Kerr modes with hopping on an infinite ladder with crossed diagonals

The a are boson annihilation operators, with no limit on the numbers n = a†a. H is the sum of h over all shifts of the site numbers by multiples of 2. Enclose the ground-state energy per cell, e₀, for
  (a) h = −2a₁†a₁ − 2a₂†a₂ + 2a₁†²a₁² + 2a₂†²a₂² − (6a₂†a₁ + 3a₃†a₁ + 3a₄†a₁ + 3a₁² + 3a₃†a₂ + 3a₄†a₂ + 3a₂² + h.c.)
  (b) h = a₁†²a₁² + a₂†²a₂² − (6a₂†a₁ + 3a₃†a₁ + 3a₄†a₁ + 6a₁² + 3a₃†a₂ + 3a₄†a₂ + 6a₂² + h.c.)
  (c) h = 2a₁†a₁ + 2a₂†a₂ + 3a₁†²a₁² + 3a₂†²a₂² − (3a₂†a₁ + 2a₃†a₁ + a₄†a₁ + 8a₁² + a₃†a₂ + 2a₄†a₂ + 8a₂² + h.c.)
  (d) h = −4a₁†a₁ − 4a₂†a₂ + 2a₁†²a₁² + 2a₂†²a₂² − (3a₂†a₁ + 4a₃†a₁ + 3a₄†a₁ + 3a₁² + 3a₃†a₂ + 4a₄†a₂ + 3a₂² + h.c.)

(a) With |A|² = A†A, put each term that changes the n's into a square:
  6|a₁ − a₂|² = 6a₁†a₁ + 6a₂†a₂ − (6a₂†a₁ + h.c.)
  3|a₁ − a₃|² = 3a₁†a₁ + 3a₃†a₃ − (3a₃†a₁ + h.c.)
  3|a₁ − a₄|² = 3a₁†a₁ + 3a₄†a₄ − (3a₄†a₁ + h.c.)
  3|a₂ − a₃|² = 3a₂†a₂ + 3a₃†a₃ − (3a₃†a₂ + h.c.)
  3|a₂ − a₄|² = 3a₂†a₂ + 3a₄†a₄ − (3a₄†a₂ + h.c.)
  (1/2)|−6 + a₁²|² = 18 + (1/2)a₁†²a₁² − (3a₁² + h.c.)
  (1/2)|−6 + a₂²|² = 18 + (1/2)a₂†²a₂² − (3a₂² + h.c.)
Since a†²a² = n(n − 1), what is left, up to shifts, is −36 and a function of each whole number n:
  (3/2)n₁(n₁ − 1) − 20n₁ ≥ −77, at n₁ = 7
  (3/2)n₂(n₂ − 1) − 20n₂ ≥ −77, at n₂ = 7
The squares are nonnegative, so adding all this gives e₀ ≥ −190.

For an upper bound, take coherent states with α = (2.5, 2.5) in every cell, which replace each a and a† by its α. Then ⟨h⟩ = −2·6.25 − 2·6.25 + 2·39.0625 + 2·39.0625 − 12·6.25 − 6·6.25 − 6·6.25 − 6·6.25 − 6·6.25 − 6·6.25 − 6·6.25 = −168.75.

Hence −190 ≤ e₀ ≤ −168.75, a gap of 13% of the trial energy's depth below the vacuum (at 0).

(b) Take
  6|a₁ − a₂|² = 6a₁†a₁ + 6a₂†a₂ − (6a₂†a₁ + h.c.)
  3|a₁ − a₃|² = 3a₁†a₁ + 3a₃†a₃ − (3a₃†a₁ + h.c.)
  3|a₁ − a₄|² = 3a₁†a₁ + 3a₄†a₄ − (3a₄†a₁ + h.c.)
  3|a₂ − a₃|² = 3a₂†a₂ + 3a₃†a₃ − (3a₃†a₂ + h.c.)
  3|a₂ − a₄|² = 3a₂†a₂ + 3a₄†a₄ − (3a₄†a₂ + h.c.)
  (1/2)|−12 + a₁²|² = 72 + (1/2)a₁†²a₁² − (6a₁² + h.c.)
  (1/2)|−12 + a₂²|² = 72 + (1/2)a₂†²a₂² − (6a₂² + h.c.)
What is left, up to shifts, is −144 and
  (1/2)n₁(n₁ − 1) − 18n₁ ≥ −171, at n₁ = 18
  (1/2)n₂(n₂ − 1) − 18n₂ ≥ −171, at n₂ = 18
So e₀ ≥ −486.

For an upper bound, take coherent states with α = (4, 4) in every cell. Then ⟨h⟩ = 256 + 256 − 12·16 − 6·16 − 6·16 − 12·16 − 6·16 − 6·16 − 12·16 = −448.

Hence −486 ≤ e₀ ≤ −448, a gap of 8.5% of the trial energy's depth below the vacuum (at 0).

(c) Take
  3|a₁ − a₂|² = 3a₁†a₁ + 3a₂†a₂ − (3a₂†a₁ + h.c.)
  2|a₁ − a₃|² = 2a₁†a₁ + 2a₃†a₃ − (2a₃†a₁ + h.c.)
  |a₁ − a₄|² = a₁†a₁ + a₄†a₄ − (a₄†a₁ + h.c.)
  |a₂ − a₃|² = a₂†a₂ + a₃†a₃ − (a₃†a₂ + h.c.)
  2|a₂ − a₄|² = 2a₂†a₂ + 2a₄†a₄ − (2a₄†a₂ + h.c.)
  2|−4 + a₁²|² = 32 + 2a₁†²a₁² − (8a₁² + h.c.)
  2|−4 + a₂²|² = 32 + 2a₂†²a₂² − (8a₂² + h.c.)
What is left, up to shifts, is −64 and
  n₁(n₁ − 1) − 7n₁ ≥ −16, at n₁ = 4
  n₂(n₂ − 1) − 7n₂ ≥ −16, at n₂ = 4
So e₀ ≥ −96.

For an upper bound, take coherent states with α = (2, 2) in every cell. Then ⟨h⟩ = 2·4 + 2·4 + 3·16 + 3·16 − 6·4 − 4·4 − 2·4 − 16·4 − 2·4 − 4·4 − 16·4 = −88.

Hence −96 ≤ e₀ ≤ −88, a gap of 9.1% of the trial energy's depth below the vacuum (at 0).

(d) Take
  3|a₁ − a₂|² = 3a₁†a₁ + 3a₂†a₂ − (3a₂†a₁ + h.c.)
  4|a₁ − a₃|² = 4a₁†a₁ + 4a₃†a₃ − (4a₃†a₁ + h.c.)
  3|a₁ − a₄|² = 3a₁†a₁ + 3a₄†a₄ − (3a₄†a₁ + h.c.)
  3|a₂ − a₃|² = 3a₂†a₂ + 3a₃†a₃ − (3a₃†a₂ + h.c.)
  4|a₂ − a₄|² = 4a₂†a₂ + 4a₄†a₄ − (4a₄†a₂ + h.c.)
  (1/2)|−6 + a₁²|² = 18 + (1/2)a₁†²a₁² − (3a₁² + h.c.)
  (1/2)|−6 + a₂²|² = 18 + (1/2)a₂†²a₂² − (3a₂² + h.c.)
What is left, up to shifts, is −36 and
  (3/2)n₁(n₁ − 1) − 21n₁ ≥ −84, at n₁ = 7
  (3/2)n₂(n₂ − 1) − 21n₂ ≥ −84, at n₂ = 7
So e₀ ≥ −204.

For an upper bound, take coherent states with α = (2.5, 2.5) in every cell. Then ⟨h⟩ = −4·6.25 − 4·6.25 + 2·39.0625 + 2·39.0625 − 6·6.25 − 8·6.25 − 6·6.25 − 6·6.25 − 6·6.25 − 8·6.25 − 6·6.25 = −181.25.

Hence −204 ≤ e₀ ≤ −181.25, a gap of 13% of the trial energy's depth below the vacuum (at 0).